Two electrons in an elliptic quantum dot

Two electrons in a trap with frequencies 1 and 1.5 have the relative Hamiltonian H = p² + ¼[x² + 2.25y²] + λ/r on ℝ², in oscillator units, with λ = 9. E₁ ≤ E₂ ≤ … are its singlet levels that are even in x and even in y.

Bounds, including ρ, are rounded outwards (lower ones down, upper ones up). Gaps come from the printed numbers.

At λ = 0, the levels (i + ½) + 1.5(j + ½), with i even and j even, begin with 1.25 at (0, 0), 3.25 at (2, 0), 4.25 at (0, 2), 5.25 at (4, 0), 6.25 at (2, 2), 7.25 at (0, 4), 7.25 at (6, 0), 8.25 at (4, 2) and 9.25 at (2, 4). The tangent 9/r ≥ 13.5/2.64 − 4.5r²/2.64³ takes 0.97827 off each squared trap frequency, leaving modes 0.1474 and 1.1277. So E₁ ≥ 5.751 from 5.1136 + 0.5 × 0.1474 + 0.5 × 1.1277 and E₂ ≥ 6.045 from 5.1136 + 2.5 × 0.1474 + 0.5 × 1.1277.

Trial functions are rᵏ cos lθ exp(−0.3r²), with θ the angle from the x axis and |l| ≤ k ≤ D, where the two lowest powers of l = 0 enter only as 1 + λr to keep ⟨H²⟩ finite. H sends rᵏ to (l² − k²)rᵏ⁻² + λrᵏ⁻¹ + (1.2k + 1.2)rᵏ + (0.2025 − 0.3125 cos²θ)rᵏ⁺², and between l = 0, 2 and 4, cos²θ has diagonal 1/2, 1/2, 1/2 and couplings √(1/8) and 1/4.

Levels rise with λ, and if Eₙ₊₁ ≥ ρ, a state with mean η < ρ and variance σ² proves Eₙ ≥ η − σ²/(ρ − η). So start from E₉ ≥ 9.25, and raise λ while the Ritz value of E₈ (D = 28) stays under that.
λ | Ritz values just below η | η − σ²/(ρ − η) | from here on
2.25 | 6.52, 7.31, 8.22, 8.64 | 9.2048 − (9.8×10⁻¹⁷)/(9.25 − 9.2048) | E₈ ≥ 9.204
3.25 | 6.27, 7.02, 7.76, 8.64 | 9.0957 − (1.1×10⁻¹⁶)/(9.204 − 9.0957) | E₇ ≥ 9.095
4.25 | 5.74, 6.74, 7.48, 8.20 | 9.0532 − (1.1×10⁻¹⁶)/(9.095 − 9.0532) | E₆ ≥ 9.053
6 | 5.32, 6.59, 7.49, 8.22 | 8.9412 − (1.5×10⁻¹⁷)/(9.053 − 8.9412) | E₅ ≥ 8.941
7.75 | 6.07, 7.39, 8.19 | 8.8922 − (6.5×10⁻¹⁸)/(8.941 − 8.8922) | E₄ ≥ 8.892

At λ = 9, take ρ = 8.892. On the lowest three Ritz vectors, each negative eigenvalue μ of H − ρ against (H − ρ)² gives one of Lehmann's lower bounds ρ + 1/μ, from E₃ down. E₁'s gap is relative to its Coulomb shift 5.31.
D | functions | E₃ | E₂ | E₁ | σ² for E₁ | gap | time
4 | 8 | [7.83, 9.03] | [6.55, 8.06] | ≤ 6.591 | 0.14 | – | 7 ms
6 | 15 | [8.01, 8.71] | [7.38, 7.94] | [6.5562, 6.5633] | 0.0079 | 0.13% | 10 ms
8 | 24 | [8.594, 8.672] | [7.9163, 7.9217] | [6.56206, 6.56219] | 0.00027 | 0.0024% | 20 ms
12 | 48 | [8.66915, 8.66929] | [7.9210443, 7.9210506] | [6.562152636, 6.562152713] | 1.8×10⁻⁷ | 1.5×10⁻⁶% | 30 ms
Neither 3.25 nor 6.045 could have served as Temple's ρ for E₁. E₁'s trial state has weights 0.6354, 0.3392, 0.0244, 0.0010 in l = 0, 2, 4, 6, and under 0.0001 in each other l.